Sums of squares for the gap of a 5-state chain with a matrix-product ground state

On an infinite chain with the states |0⟩, |1⟩, |2⟩, |3⟩, |4⟩, Ω has amplitudes ⋯A(s₁)A(s₂)⋯, where
A(0) = [[0,0,1], [1,0,0], [0,2,0]]
A(1) = [[0,0,1], [−2,0,0], [0,1,0]]
A(2) = [[2,0,0], [0,2,0], [0,0,1]]
A(3) = [[0,2,0], [0,0,1], [1,0,0]]
A(4) = [[1,0,0], [0,1,0], [0,0,−2]]
In H = Σhᵢ, each h = P₁ + 2P₂ + P₃ acts on 2 adjacent sites. The P's project on the spans of these vectors:
P₁: |10⟩ − |34⟩; |00⟩ + |01⟩ + |10⟩ − |11⟩ − |23⟩; 2|01⟩ + |32⟩ − 3|43⟩; |00⟩ + |01⟩ + |10⟩ − |11⟩ + 2|23⟩ − 3|32⟩ + |34⟩ − |43⟩; 3|00⟩ − |10⟩ + 2|11⟩ − 2|23⟩ + |32⟩ − |34⟩
P₂: |12⟩ + |14⟩ − |21⟩ + |33⟩ + |40⟩; |02⟩ − |04⟩ − |12⟩ − |20⟩ − |40⟩ + |41⟩; |02⟩ + |04⟩ − |12⟩ + |14⟩ + |21⟩ + |40⟩ + |41⟩; |02⟩ + |20⟩ − 2|33⟩ + |41⟩; |04⟩ + |12⟩ − |14⟩ − |20⟩ − |21⟩ + |33⟩ + |41⟩; 2|02⟩ − |14⟩ − 2|20⟩ + |21⟩ − |33⟩ + |40⟩ − |41⟩
P₃: |24⟩ − |42⟩; |13⟩ + 2|30⟩ + |31⟩ − |44⟩; 2|13⟩ + |22⟩ + |24⟩ − |30⟩ + 2|31⟩ + |42⟩; 2|22⟩ − 2|24⟩ − |42⟩ − 2|44⟩; 5|03⟩ − 2|22⟩ + |24⟩ − |30⟩ − |31⟩ − |44⟩
Bound the bulk gap Δ.

All bounds are rounded outwards (lower ones down, upper ones up). The percentage width comes from the printed bounds, as does the percentage after “at least”, which is rounded down.

The entries of A(s₁)A(s₂) give the 2-site states that occur in Ω:
(1,1): |03⟩ + |13⟩ + 4|22⟩ + 2|24⟩ + 2|30⟩ − 4|31⟩ + 2|42⟩ + |44⟩
(1,2): 2|00⟩ + |01⟩ + 2|10⟩ + |11⟩ + 4|23⟩ + 4|32⟩ + 2|34⟩ + 2|43⟩
(1,3): |02⟩ − 2|04⟩ + |12⟩ − 2|14⟩ + 2|20⟩ + 2|21⟩ + 2|33⟩ + |40⟩ + |41⟩
(2,1): 2|02⟩ + |04⟩ − 4|12⟩ − 2|14⟩ + 2|20⟩ − 4|21⟩ + |33⟩ + |40⟩ − 2|41⟩
(2,2): 2|03⟩ − 4|13⟩ + 4|22⟩ + 2|24⟩ + 2|30⟩ + |31⟩ + 2|42⟩ + |44⟩
(2,3): |00⟩ + |01⟩ − 2|10⟩ − 2|11⟩ + 2|23⟩ + |32⟩ − 2|34⟩ + |43⟩
(3,1): 2|00⟩ − 4|01⟩ + |10⟩ − 2|11⟩ + |23⟩ + 2|32⟩ + |34⟩ − 2|43⟩
(3,2): 4|02⟩ + 2|04⟩ + 2|12⟩ + |14⟩ + 2|20⟩ + |21⟩ + 2|33⟩ − 4|40⟩ − 2|41⟩
(3,3): 2|03⟩ + |13⟩ + |22⟩ − 2|24⟩ + |30⟩ + |31⟩ − 2|42⟩ + 4|44⟩
They span 9 of 25 dimensions. Products of length 2 span all 3×3 matrices and 3 sites have exactly 9 zero-energy states. So on any longer stretch those differ only by their end indices, and Ω is the infinite chain's only one.

The transfer map E(X) = ΣA(s)XA(s)ᵀ is [[5,4,2], [5,5,1], [1,5,5]] on X₁₁,X₂₂,X₃₃ and [[5,2,−1], [0,0,1], [2,3,0]] on X₁₂,X₂₃,X₃₁ (likewise transposed). From (x − 2)²(x − 11)(x³ − 5x² − x + 11)² = 0 its top eigenvalue is λ = 11, with left eigenvector L = diag(31, 34, 16) and right R = diag(1, 1, 1). The next in modulus is 4.72, so the correlation length is 1.18.

One site has density matrix [[129,−5,0,0,0], [−5,183,0,0,0], [0,0,276,0,98], [0,0,0,174,0], [0,0,98,0,129]]/891. A single mode Σₓe^(ikx)(Oₓ − ⟨O⟩)Ω is orthogonal to Ω, so Δ is at most its energy f/S, where f and S are the Fourier sums over all x of ⟨O₀†HOₓ⟩ and of the connected Cₓ = ⟨O₀†Oₓ⟩. Cₓ and S come from unrounded values. The 9 best distinct bounds from the |s⟩⟨t|, with k the best multiple of π/2 or π/3 for each O:
O | ⟨O⟩ | C₀, C₁, C₂ | f | k | S | Δ ≤
|0⟩⟨3| | 0 | 58/297, 230/9801, 0.00477 | 0.360 − 0.0195 cos k | 0 | 0.256 | 1.34
|1⟩⟨1| | 61/297 | 0.163, −0.0186, −0.00184 | 0.2846 − 0.1232 cos k | 0 | 0.1223 | 1.32
|1⟩⟨2| | 0 | 92/297, 58/891, 0.0204 | 0.455 − 0.0477 cos k | 0 | 184/363 | 0.804
|1⟩⟨4| | 0 | 43/297, 14/3267, 49/11979 | 0.245 − 0.0237 cos k | 0 | 0.167 | 1.33
|2⟩⟨0| | 0 | 43/297, 326/9801, 0.0202 | 0.2349 + 0.01797 cos k | 0 | 0.2743 | 0.922
|2⟩⟨1| | 0 | 61/297, 58/891, 0.0204 | 0.290 + 0.0440 cos k | 0 | 0.403 | 0.829
|2⟩⟨3| | 0 | 58/297, 596/9801, 0.0259 | 0.317 + 0.0456 cos k | 0 | 0.407 | 0.891
|3⟩⟨0| | 0 | 43/297, 230/9801, 0.00477 | 0.222 + 0.0377 cos k | 0 | 0.205 | 1.27
|3⟩⟨2| | 0 | 92/297, 596/9801, 0.0259 | 0.448 + 0.143 cos k | 0 | 568/1089 | 1.14
Optimizing a plane wave of one tensor B that replaces the A's on 1, 2, 3 sites (36, 180, 900 parameters, 6 s) gives Δ ≤ 0.224, 0.205, 0.202 at k = 0.

Lower bounds. Let εₘ be the least nonzero level of m consecutive terms with open ends. Terms more than 1 apart commute, so their products are ≥ 0, and ‖h‖ ≤ 2. Squaring the block and adding its translates, as Knabe did, then gives Δ ≥ (mεₘ − 2)/(m − 1), which no length below makes positive. More flexibly, a semidefinite program makes Σᵢⱼhᵢhⱼ/(m − |i − j|) − γΣhᵢ/m + Y⊗1 − 1⊗Y ≥ 0 on the block, where Y acts on the excited states of m − 1 terms, within each class of strings that they connect. Over all translates Y cancels and only distant products are missing, so H² ≥ γH and Δ ≥ γ.
m | largest matrix | εₘ ≥ | unknowns in Y | γ | seconds
2 | 42 | 0.1890 | 51 | fails (≈ −0.34) | 0.05
3 | 209 | 0.2334 | 2301 | 0.168 | 7

What mattered at m = 3. Each version of that inequality is limited by a worst block state (uncertified), whose products at distance 0, 1, … add up to about the best γ, in units of its energy. With Y = 0 it has 18, 51, 31% of its energy on successive terms, whereas Y forces equal shares.
version | % of its energy in the leading parts of h | products by distance | γ
Y = 0 | P₂: 50, P₁: 34, P₃: 16 | 1.498, −1.817, 0.041 | none
no products beyond distance 1 | P₁: 41, P₃: 38, P₂: 21 | 1.212, −1.332 | none
full | P₁: 47, P₂: 27, P₃: 26 | 1.267, −1.163, 0.065 | 0.168
The best trial state puts 26, 37, 37% of its energy in P₁, P₂, P₃.

So 0.168 ≤ Δ ≤ 0.202, a width of 17% of the upper bound. The level ε₃ exceeds Δ by at least 15%. A ring of 6 sites has gap 0.200 (uncertified).